Building the Kantorovich potential of six electrons on 13 sites of a triangular lattice

A finite lattice model has six electrons, at most one per site. Along two unit vectors at 60°, the sites are A (4,0), B (3,1), C (4,1), D (5,1), E (1,2), F (2,2), G (3,2), H (4,2), J (1,3), K (2,3), L (3,3), M (0,4), P (2,4):

      A
     B C D
  E F G H
   J K L
  M   P

The Coulomb pair energy 120/r is rounded to w = 120, 69, 60, 45, 40, 35, 33, 30, 28 at squared distances r² = 1, 3, 4, 7, 9, 12, 13, 16, 19. The mean occupations are ρ = A 0.2, B 0.5, C 0.3, D 0.2, E 0.4, F 0.8, G 0.6, H 0.4, J 0.5, K 0.6, L 0.9, M 0.2, P 0.4. A plan is a mixture of configurations (lists of occupied sites) with these means, and V is the least mean repulsion of any plan. No quantum state with these occupations has less.

The pair energies are
    B   C   D  E   F   G   H   J   K   L   M   P
A 120 120  69 45  60  69  60  40  45  45  30  35
B     120  60 69 120 120  69  60  69  60  40  45
C         120 45  69 120 120  45  60  69  33  45
D             33  45  69 120  35  45  60  28  40
E                120  60  40 120  69  45  69  45
F                    120  60 120 120  69  60  60
G                        120  69 120 120  45  69
H                             45  69 120  35  60
J                                120  60 120  69
K                                    120  69 120
L                                         45 120
M                                             60

Given any potential u on the sites, call a configuration's repulsion minus its sum of u its net energy. If c is the lowest of the 1716 net energies, averaging gives V ≥ c + Σ u_i ρ_i. Start from the Fermi–Amaldi potential, 5/6 of Σ_{j≠i} w_ij ρ_j, rounded: u = A 291, B 372, C 372, D 282, E 321, F 397, G 452, H 371, J 366, K 436, L 353, M 270, P 341. The lowest is AEGHMP, with c = 842 − 291 − 321 − 452 − 371 − 270 − 341 = −1204, so V ≥ −1204 + 2230.5 = 1026.5.

If every lowest configuration has at most k electrons in a set S, but ρ(S) > k, raising u on S by δ gains δ(ρ(S) − k), until a fuller configuration ties. Each step scans many sets for an S with a large gain. It lists the configurations that are lowest, then one that ties with them soonest and its present net energy.
1. S = EFL has ρ = 2.1 but gets 1 from AEGHMP. BDEKLM has 2 there, at 881 − 372 − 282 − 321 − 436 − 353 − 270 = −1153, so δ = 51. Now u = (291, 372, 372, 282, 372, 448, 452, 371, 366, 436, 404, 270, 341), c = −1255, V ≥ 1082.6.
2. S = BFGJKL has ρ = 3.9 but gets at most 3 from AEGHMP, BDEKLM. BDEFKL has 4 there, at 1104 − 372 − 282 − 372 − 448 − 436 − 404 = −1210, so δ = 45. Now u = (291, 417, 372, 282, 372, 493, 497, 371, 411, 481, 449, 270, 341), c = −1390, V ≥ 1123.1.
3. S = CFGHJKLP has ρ = 4.5 but gets at most 3 from BDEFKL, BDEKLM. CEFKLM has 4 there, at 1062 − 372 − 372 − 493 − 481 − 449 − 270 = −1375, so δ = 15. Now u = (291, 417, 387, 282, 372, 508, 512, 386, 426, 496, 464, 270, 356), c = −1435, V ≥ 1145.6.
4. S = BGHKMP has ρ = 2.7 but gets 2 from BDEFKL, CEFKLM. BDFKLM has 3 there, at 1010 − 417 − 282 − 508 − 496 − 464 − 270 = −1427, so δ = 8. Now u = (291, 425, 387, 282, 372, 508, 520, 394, 426, 504, 464, 278, 364), c = −1451, V ≥ 1151.2.
5. S = BCFGHLP has ρ = 3.9 but gets 3 from BDEFKL, BDFKLM, CEFKLM. AFGJLP has 4 there, at 1125 − 291 − 508 − 520 − 426 − 464 − 364 = −1448, so δ = 3. Now u = (291, 428, 390, 282, 372, 511, 523, 397, 426, 504, 467, 278, 367), c = −1460, V ≥ 1153.9.
6. S = GK has ρ = 1.2 but gets 1 from AFGJLP, BDEFKL, BDFKLM, BEFHKL, BFHKLM, CEFKLM, CFGJLP. BDEGKL has 2 there, at 1119 − 428 − 282 − 372 − 523 − 504 − 467 = −1457, so δ = 3. Now u = (291, 428, 390, 282, 372, 511, 526, 397, 426, 507, 467, 278, 367), c = −1463, V ≥ 1154.5.
7. S = ACDHJK has ρ = 2.2 but gets 2 from AFGJLP, BDEFKL, BDEGKL, BDFKLM, BEFHKL, BFHKLM, CEFKLM, CFGJLP. AFGHJP has 3 there, at 1056 − 291 − 511 − 526 − 397 − 426 − 367 = −1462, so δ = 1. Now u = (292, 428, 391, 283, 372, 511, 526, 398, 427, 508, 467, 278, 367), c = −1465, V ≥ 1154.7.

No set is short now, yet the lowest configurations still can't be mixed into ρ. Maximizing over all potentials at once, a linear program, gives u = (295, 427, 394, 280, 368, 514, 532, 398, 430, 513, 467, 274, 355), c = −1468 and V ≥ 1155.4. Its lowest configurations do yield a plan, which attains that bound:
probability | configuration | repulsion | sum of u
0.2 | BDEGKL | 1119 | 2587
0.2 | CFGJLP | 1224 | 2692
0.1 | AFGHJP | 1056 | 2524
0.1 | AFGJLP | 1125 | 2593
0.1 | BEFHKL | 1219 | 2687
0.1 | BFHJKL | 1281 | 2749
0.1 | BFHKLM | 1125 | 2593
0.1 | CEFKLM | 1062 | 2530
Hence V = 0.2·1119 + 0.2·1224 + 0.1·1056 + 0.1·1125 + 0.1·1219 + 0.1·1281 + 0.1·1125 + 0.1·1062 = 1155.4, which is 183.06 below the mean field, Σ_{i<j} w_ij ρ_i ρ_j = 1338.46. Relative to that 183.06, the gap was 70% initially, 18% after step 2, 2.3% after step 4, 0.49% after step 6 and 0.38% after step 7.